The vorticity at which a superconducting ring nucleates in a non-uniform field

The linearized Ginzburg–Landau operator H = (−i∇ − A)² acts on the continuum ring 1/2 < r < 1, with ∂ψ/∂r = 0 at r = 1/2 and ∂ψ/∂r = −2ψ at r = 1. The field is B = −4 + 8r², in the hole too, so A_φ = −2r + 2r³. Which angular factor e^(imφ) has the lowest level E, and what is E?

Bounds are rounded outwards (lower ones down, upper ones up). Gaps come from the printed numbers.

The enclosed flux is Φ = −2r² + 2r⁴ quanta, and sector m has the potential (m − Φ)²/r². Since −0.5 ≤ Φ ≤ 0, any m < −1 or m > 0 has a higher potential everywhere than the nearer of those two, and can't be lowest. Put r = 1/2 + ½x and call the radial function f(x). For f > 0 obeying the boundary conditions, a sector's lowest level lies within the range of Hf/f (Barta). When its numerator and denominator are expanded in x^j(1 − x)^(n − j), with n the larger degree, Hf/f is a weighted mean of the ratios of their coefficients. Numerical solutions suggest separating the sectors at 4.5.

m = 0: Hf = [−(64 + 64x)f″ − 64f′ + (9 + 15x − 11x² − 29x³ − 5x⁴ + 13x⁵ + 7x⁶ + x⁷)f]/(16 + 16x), with f′(1) = −f(1) and f′(0) = 0.
  f = 36 − 17x² + 7x³ − 5x⁴ + 2x⁵, f′ = −34x + 21x² − 20x³ + 10x⁴,
  Hf/f = (2500 + 2204x − 741x² + 1324x³ − 3133x⁴ + 827x⁵ + 219x⁶ − 97x⁷ − 61x⁸ − 43x⁹ − 2x¹⁰ + 9x¹¹ + 2x¹²)/(576 + 576x − 272x² − 160x³ + 32x⁴ − 48x⁵ + 32x⁶).
The ratios are 2500/576 ≈ 4.340, 32204/7488 ≈ 4.301, 188503/44080 ≈ 4.276, 665134/155520 ≈ 4.277, 1576598/366512 ≈ 4.302, 2641827/608080 ≈ 4.345, 3202138/728368 ≈ 4.396, 2821476/634576 ≈ 4.446, 1788408/398960 ≈ 4.483, 792576/176432 ≈ 4.492, 232000/52064 ≈ 4.456, 39936/9200 ≈ 4.341, 3008/736 ≈ 4.087, all below 4.5.

m = −1: Hf = [−(64 + 128x + 64x²)f″ − (64 + 64x)f′ + (25 − 40x + 36x² + 24x³ − 18x⁴ + 8x⁵ + 20x⁶ + 8x⁷ + x⁸)f]/(16 + 32x + 16x²).
  f = 22 − 9x² + x⁴, f′ = −18x + 4x³,
  Hf/f = (1702 + 2576x + 2103x² − 904x³ − 1719x⁴ − 80x⁵ + 638x⁶ + 128x⁷ − 176x⁸ − 64x⁹ + 11x¹⁰ + 8x¹¹ + x¹²)/(352 + 704x + 208x² − 288x³ − 128x⁴ + 32x⁵ + 16x⁶).
The ratios are 1702/352 ≈ 4.84, 23000/4928 ≈ 4.67, 142771/31184 ≈ 4.58, 536246/117952 ≈ 4.55, 1352310/297040 ≈ 4.55, 2404048/524704 ≈ 4.58, 3080400/666640 ≈ 4.62, 2860160/613760 ≈ 4.66, 1907200/406352 ≈ 4.69, 890112/188640 ≈ 4.72, 275904/58272 ≈ 4.73, 50944/10752 ≈ 4.74, 4224/896 ≈ 4.71, all above 4.5.

So the ground state has m = 0. Polynomials fitted to flatten Hf/f about the numerical energies, checked exactly, for it and for m = −1, which lies about 0.305 higher:
degree | E ≥ | E ≤ | m = −1 level ≥ | ≤ | E's gap/splitting | seconds
3 | 4.16 | 4.45 | 4.45 | 5.32 | 0.95 | 0.01
4 | 4.25 | 4.45 | 4.58 | 4.77 | 0.66 | 0.02
6 | 4.3533 | 4.3552 | 4.654 | 4.665 | 0.0062 | 0.01
8 | 4.35416 | 4.35432 | 4.65921 | 4.65968 | 5.2e-4 | 0.02
11 | 4.3542416 | 4.3542429 | 4.6594381 | 4.6594425 | 4.3e-6 | 0.03

The candidate sectors' lowest levels are about 4.659 (m = −1) and 4.354 (m = 0).

The lowest sector as B is scaled:
factor | m | lower | upper
0.3 | 0 | 4.0059 | 4.0060
0.55 | 0 | 4.0873 | 4.0874
0.85 | 0 | 4.2481 | 4.2482
1 | 0 | 4.3542 | 4.3543
1.1 | 0 | 4.4344 | 4.4345